Temple and Schur bounds for Cu₃Ni₂ as a ring of 5 with second-neighbour bonds

Sites 1, 3, 5 are Cu²⁺ (s = 1/2); sites 2, 4 are Ni²⁺ (s = 1). H = Σ J Sᵢ·Sⱼ over 10 bonds (model values, cm⁻¹):
J = 100 on 1–3, 3–5
J = 40 on 1–5
J = 24 on 1–2
J = 20 on 1–4, 2–3, 2–5, 3–4, 4–5
J = 12 on 2–4
Bound E(S), the lowest energy of total spin S, and find the ground state's spin.

Bounds are rounded outwards (lower ones down, upper ones up), and the squared elements w and the terms of Schur's sum are rounded up. Errors and differences come from the printed numbers.

With S(…) summing spins, H is H₀ = 40 S₁·S₅ + 100 S(1,5)·S₃ + 12 S₂·S₄ + 20 S(1,3,5)·S(2,4) plus V = 4 S₁·S₂. If S(1,5), S(1,3,5) and S(2,4) have spins a, b and c, H₀ has Kambe's levels ε = −30 a(a+1) + 40 b(b+1) − 4 c(c+1) + 10 S(S+1) − 91.5. Also 4 S₁·S₂ ≥ −4×(1/2)×(1 + 1) = −4.

By Weyl, a sector's nth level is at least its nth ε − 4; ρ is this bound for n = 2. Its first Kambe state has ⟨H⟩ = η ≥ E, where each bond of V adds J × projection factors × the dot product of the groups it joins. V's squared elements w to other states follow from 6j symbols, and only nonzero ones are listed. Temple gives E ≥ η − Σw/(ρ − η) if η < ρ. The Schur complement gives E ≥ L if L < ρ and Σ w/(ε − 4 − L) ≤ η − L.

S = 1/2, 6 multiplets: (a, b, c) = (1, 1/2, 1) at ε = −122, (1, 1/2, 0) at −114, (0, 1/2, 1) at −62, (0, 1/2, 0) at −54, …
  η = −122 + 4×(2/3)×(1/2)×(−1) = −370/3, between −123.33334 and −123.33333, and ρ = −118.
  To (1, 1/2, 0) at −114: w = 4²×2/9 < 3.5556
  To (0, 1/2, 1) at −62: w = 4²×1/12 < 1.3334
  To (0, 1/2, 0) at −54: w = 4²×1/6 < 2.6667
  To (1, 3/2, 2) at −18: w = 4²×5/72 < 1.1112
  To (1, 3/2, 1) at −2: w = 4²×1/72 < 0.22223
  Temple: E ≥ −123.33334 − 8.88913/5.33333 ≥ −125.001.
  Schur: L = −124.002 works, as 3.5556/6.002 + 1.3334/58.002 + 2.6667/66.002 + 1.1112/102.002 + 0.22223/118.002 ≤ 0.59241 + 0.02299 + 0.04041 + 0.0109 + 0.00189 = 0.6686 ≤ 0.66866.

S = 3/2, 7 multiplets: (a, b, c) = (1, 1/2, 2) at ε = −108, (1, 1/2, 1) at −92, (0, 1/2, 2) at −48, (0, 1/2, 1) at −32, …
  η = −108 + 4×(2/3)×(1/2)×(−3/2) = −110, and ρ = −96.
  To (1, 1/2, 1) at −92: w = 4²×5/36 < 2.223
  To (0, 1/2, 2) at −48: w = 4²×3/16 = 3
  To (0, 1/2, 1) at −32: w = 4²×5/48 < 1.667
  To (1, 3/2, 2) at 12: w = 4²×1/16 = 1
  To (1, 3/2, 1) at 28: w = 4²×1/144 < 0.1112
  Temple: E ≥ −110 − 8.0012/14 ≥ −110.572.
  Schur: L = −110.24 works, as 2.223/14.24 + 3/58.24 + 1.667/74.24 + 1/118.24 + 0.1112/134.24 ≤ 0.1562 + 0.0516 + 0.0225 + 0.0085 + 0.0009 = 0.2397 ≤ 0.24.

Diagonalization certifies −123.78060 ≤ E(1/2) ≤ −123.78059. Errors from that upper end, relative to η − E ≈ −123.33333 + 123.78059 = 0.44726, with Schur and Ritz keeping the lowest Kambe states exactly:
  Weyl: ≥ −126 (496%)
  Temple: ≥ −125.001 (273%)
  1 state: ≥ −124.002 (50%), ≤ −123.33333 (100%)
  2 states: ≥ −123.7861 (1.2%), ≤ −123.699 (18%)
  3 states: ≥ −123.7828 (0.49%), ≤ −123.733 (11%)
  5 states: ≥ −123.78061 (<0.01%), ≤ −123.78014 (0.10%)
Second-order perturbation theory, −123.33333 − 3.5556/8 − 1.3334/60 − 2.6667/68 − 1.1112/104 − 0.22223/120 ≈ −123.852, is too low by 16% of η − E.

For other spins Weyl gives E(5/2) ≥ −62 from (1, 1/2, 2), E(7/2) ≥ 128 from (1, 3/2, 2). So S = 1/2 is lowest, by between −110.24 + 123.78059 = 13.54059 and −110 + 123.7806 = 13.7806 cm⁻¹.